Metropolis dynamics of an Ising chain with a three-spin coupling

Each site of an infinite chain has a spin + or −. A configuration's weight has a factor 3/2 for each triple of consecutive spins whose product is + and 2 for each pair of equal neighbours. Each site flips at the rate min(1, new weight/old weight). Bound the generator's gap Δ in equilibrium.

All bounds are rounded outwards (lower ones down, upper ones up), and the certificate's g − Σa is rounded down. The percentage width comes from the printed bounds, as does the percentage after “at least”, which is rounded down.

Minus the generator is H = Σhᵢ, where hᵢ flips site i (the dot), and is a projector times the sum g of its two rates:
context | + → − | − → + | g
++·++ | 2/27 | 1 | 29/27
++·+− −+·++ | 1/6 | 1 | 7/6
++·−+ +−·++ −+·−− −−·+− | 1 | 2/3 | 5/3
++·−− −−·++ | 2/3 | 1 | 5/3
+−·+− −+·−+ | 1 | 8/27 | 35/27
+−·−+ | 1 | 1/6 | 7/6
+−·−− −−·−+ | 1 | 3/8 | 11/8
−+·+− | 3/8 | 1 | 11/8
−−·−− | 1 | 27/32 | 59/32

Path coupling gives Δ ≥ κ if a one-site difference between two copies always heals faster, by κ, than it spreads. It spreads to a neighbour at the difference of that neighbour's two flip rates. The worst contexts, one for each net rate:
context | healing rate | spreading rates at offsets −2,−1,1,2 | net
++++·+++− | 29/27 | 5/54, 25/27, 25/27, 5/24 | −233/216
++++·++−− | 29/27 | 5/54, 25/27, 5/6, 1/3 | −10/9
−+++·+++− | 29/27 | 5/24, 25/27, 25/27, 5/24 | −43/36
−+++·++−− | 29/27 | 5/24, 25/27, 5/6, 1/3 | −265/216
−−++·++−− | 29/27 | 1/3, 5/6, 5/6, 1/3 | −34/27
So it fails.

On 2 free sites (in parentheses) between fixed ones, the slowest blocks of H are
++(++,+−,−+,−−)++: [[4,−2,−2,0], [−27,54,0,−27], [−27,0,54,−27], [0,−18,−18,36]]/27, characteristic polynomial x(x − 2)(81x² − 282x + 136), eigenvalues 0, (47 − √985)/27, 2, (47 + √985)/27
++(++,+−,−+,−−)+− (and 1 more with this spectrum): [[13,−9,−4,0], [−54,108,0,−54], [−54,0,108,−54], [0,−36,−16,52]]/54, characteristic polynomial x(x − 2)(1458x² − 4671x + 2093), eigenvalues 0, 0.539, 2, 2.67
−+(++,+−,−+,−−)+−: [[18,−9,−9,0], [−54,108,0,−54], [−54,0,108,−54], [0,−16,−16,32]]/54, characteristic polynomial x(x − 2)(81x² − 237x + 91), eigenvalues 0, (79 − √2965)/54, 2, (79 + √2965)/54
−+(++,+−,−+,−−)−− (and 1 more with this spectrum): [[25,−16,−9,0], [−24,48,0,−24], [−24,0,48,−24], [0,−16,−9,25]]/24, eigenvalues 0, 25/24, 2, 73/24

On 3 free sites, the slowest blocks of H are
++(+++,++−,+−+,+−−,−++,−+−,−−+,−−−)+− (and 1 more with this spectrum): [[68,−36,−16,0,−16,0,0,0], [−216,468,0,−216,0,−36,0,0], [−216,0,648,−216,0,0,−216,0], [0,−144,−64,352,0,0,0,−144], [−216,0,0,0,513,−81,−216,0], [0,−216,0,0,−216,648,0,−216], [0,0,−144,0,−144,0,504,−216], [0,0,0,−216,0,−36,−144,396]]/216, eigenvalues 0, 0.459, 1.28, 2.07, 2.35, …
−+(+++,++−,+−+,+−−,−++,−+−,−−+,−−−)+−: [[88,−36,−16,0,−36,0,0,0], [−216,513,0,−216,0,−81,0,0], [−216,0,648,−216,0,0,−216,0], [0,−144,−64,424,0,0,0,−216], [−216,0,0,0,513,−81,−216,0], [0,−216,0,0,−216,648,0,−216], [0,0,−64,0,−144,0,424,−216], [0,0,0,−144,0,−36,−144,324]]/216, eigenvalues 0, 0.451, 1.33, 2.00, 2.35, …

A short certificate, checked exactly, is M = 0.5{h₁,h₂} + 0.5{h₂,h₃} + {h₁,h₃} + ΣᵢΣ_P aᵢ(P) g(P) Pᵢ ≥ 0, where h = Σg(P) P, with one projector P for each context:
context | g | a₁, a₂, a₃ | g − Σa
++·++ | 29/27 | 0.1, 0.55, 0.11 | 0.314
++·+− | 7/6 | 0.25, 0.37, 0.23 | 0.316
++·−+ | 5/3 | 0.5, 0.77, 0.08 | 0.316
++·−− | 5/3 | 0.6, 0.6, 0.15 | 0.316
+−·++ | 5/3 | 0.1, 0.77, 0.48 | 0.316
+−·+− | 35/27 | −0.2, 0.9, 0.28 | 0.316
+−·−+ | 7/6 | 0.5, −0.2, 0.55 | 0.316
+−·−− | 11/8 | 0.8, −0.2, 0.46 | 0.315
−+·++ | 7/6 | 0.25, 0.4, 0.2 | 0.316
−+·+− | 11/8 | 0.4, 0.3, 0.36 | 0.315
−+·−+ | 35/27 | 0.3, 0.9, −0.22 | 0.316
−+·−− | 5/3 | 1, 0.2, 0.15 | 0.316
−−·++ | 5/3 | 0.2, 0.6, 0.55 | 0.316
−−·+− | 5/3 | 0.15, 0.2, 1 | 0.316
−−·−+ | 11/8 | 0.4, −0.2, 0.86 | 0.315
−−·−− | 59/32 | 0.7, 0.2, 0.63 | 0.31375
The anticommutators have total weight 1 at each distance up to 2, as in H², and farther terms commute and have products ≥ 0. So the translates of M add up to at most H² − 0.31375H, and Δ ≥ 0.31375.

The transfer matrix on ++, +−, −+, −− is [[6,2,0,0], [0,0,2,6], [4,3,0,0], [0,0,3,4]]/2. From 4x⁴ − 20x³ + 18x² − 5x + 25 = 0 its top eigenvalue is 3.782, with left vector (1, 0.4195, 0.3910, 0.7062) and right (1, 0.7820, 0.8390, 0.7062). Unrounded, these give P(+++) = 0.36812, P(++−) = 0.09596, P(+−+) = 0.04319, P(+−−) = 0.10905, P(−++) = 0.09596, P(−+−) = 0.05628, P(−−+) = 0.10905, P(−−−) = 0.12239.

Upper bounds. A test function Σₓe^(ikx)uₓ gives Δ ≤ f/S, its Dirichlet form over its variance, per site. Below, [w] is 1 where the string w occurs and 0 elsewhere. For u = [+++] at k = 0, f sums probability × rate × |change|² over one direction of each move that contributes: ++(−→+)++ 0.01716 × 1 × 9; ++(−→+)+− 0.01006 × 1 × 4; ++(−→+)−+ 0.03239 × 2/3 × 1; ++(−→+)−− 0.03635 × 1 × 1; −+(−→+)++ 0.01006 × 1 × 4; −+(−→+)+− 0.005902 × 1 × 1; +−(−→+)++ 0.03239 × 2/3 × 1; −−(−→+)++ 0.03635 × 1 × 1. S is the Fourier sum of the covariances at all distances, and both come from unrounded values. The best few distinct bounds from each length of string, with k the best multiple of π/2 or π/3 for each u:
u | mean | covariance at distance 0, 1, … | k | S | f | Δ ≤
spin | 0.233 | 0.946, 0.337, 0.126 | 0 | 2.143 | 1.020 | 0.476
[++] | 0.464 | 0.249, 0.153, 0.0766 | 0 | 0.836 | 0.328 | 0.393
[−−] | 0.231 | 0.178, 0.0688, 0.0112 | 0 | 0.376 | 0.381 | 1.02
[+++] | 0.368 | 0.233, 0.156, 0.0961 | 0 | 0.9149 | 0.3567 | 0.390
[++−] | 0.0960 | 0.0868, −0.00921, −0.00921 | π/3 | 0.0982 | 0.151 | 1.54
[++++] | 0.292 | 0.207, 0.146, 0.0985, 0.0605 | 0 | 0.929 | 0.386 | 0.416
Optimizing u on 3, 4, 5, 7, 9 sites (4, 8, 16, 64, 256 parameters, 0.8 s) gives Δ ≤ 0.366, 0.3602, 0.3590, 0.3585, 0.3585 at k = 0.

Lower bounds. Let εₘ be the least nonzero level of m consecutive terms with the worst fixed boundary. Terms more than 2 apart commute, so their products are ≥ 0, and ‖h‖ ≤ 59/32. Squaring the block and adding its translates, as Knabe did, then gives Δ ≥ (mεₘ − 2² × 59/32)/(m − 2), which no length below makes positive. More flexibly, a semidefinite program makes Σᵢⱼhᵢhⱼ/(m − |i − j|) − γΣhᵢ/m + Y⊗1 − 1⊗Y ≥ 0 on the block, where Y acts on the excited states of m − 1 terms, within each class of strings that they connect. Over all translates Y cancels and only distant products are missing, so H² ≥ γH and Δ ≥ γ.
m | largest matrix | εₘ ≥ | that boundary | unknowns in Y | γ | seconds
3 | 8 | 0.4509 | −+…+− | 96 | 0.329 | 0.09
4 | 16 | 0.4285 | ++…++ | 448 | 0.348 | 0.2
5 | 32 | 0.4066 | ++…++ | 1920 | 0.3542 | 3
6 | 64 | 0.3938 | ++…++ | – | not run | 0.04
7 | 128 | 0.3859 | ++…++ | – | not run | 0.1
8 | 256 | 0.3806 | ++…++ | – | not run | 0.8

What mattered at m = 5. Each version of that inequality is limited by a worst block state (uncertified), whose products at distance 0, 1, … add up to about the best γ, in units of its energy. With Y = 0 it has 15, 24, 23, 24, 15% (100% in all before rounding) of its energy on successive terms, whereas Y forces equal shares.
version | % of its energy in the leading contexts | products by distance | γ
Y = 0 | ++·++: 24, ++·+−: 14, −+·++: 14, ++·−+: 11, the rest: 37 | 1.345, −1.115, −0.067, 0.006, 0.001 | 0.170
no products beyond distance 2 | ++·++: 50, ++·−+: 11, +−·++: 11, ++·−−: 6, the rest: 22 | 1.303, −0.976, 0.004 | 0.330
full | ++·++: 40, ++·−+: 10, +−·++: 10, ++·−−: 9, the rest: 31 | 1.342, −0.961, −0.039, 0.010, 0.003 | 0.3542

So 0.3542 ≤ Δ ≤ 0.3585, a width of 1.2% of the upper bound. The level ε₈ exceeds Δ by at least 6.1%.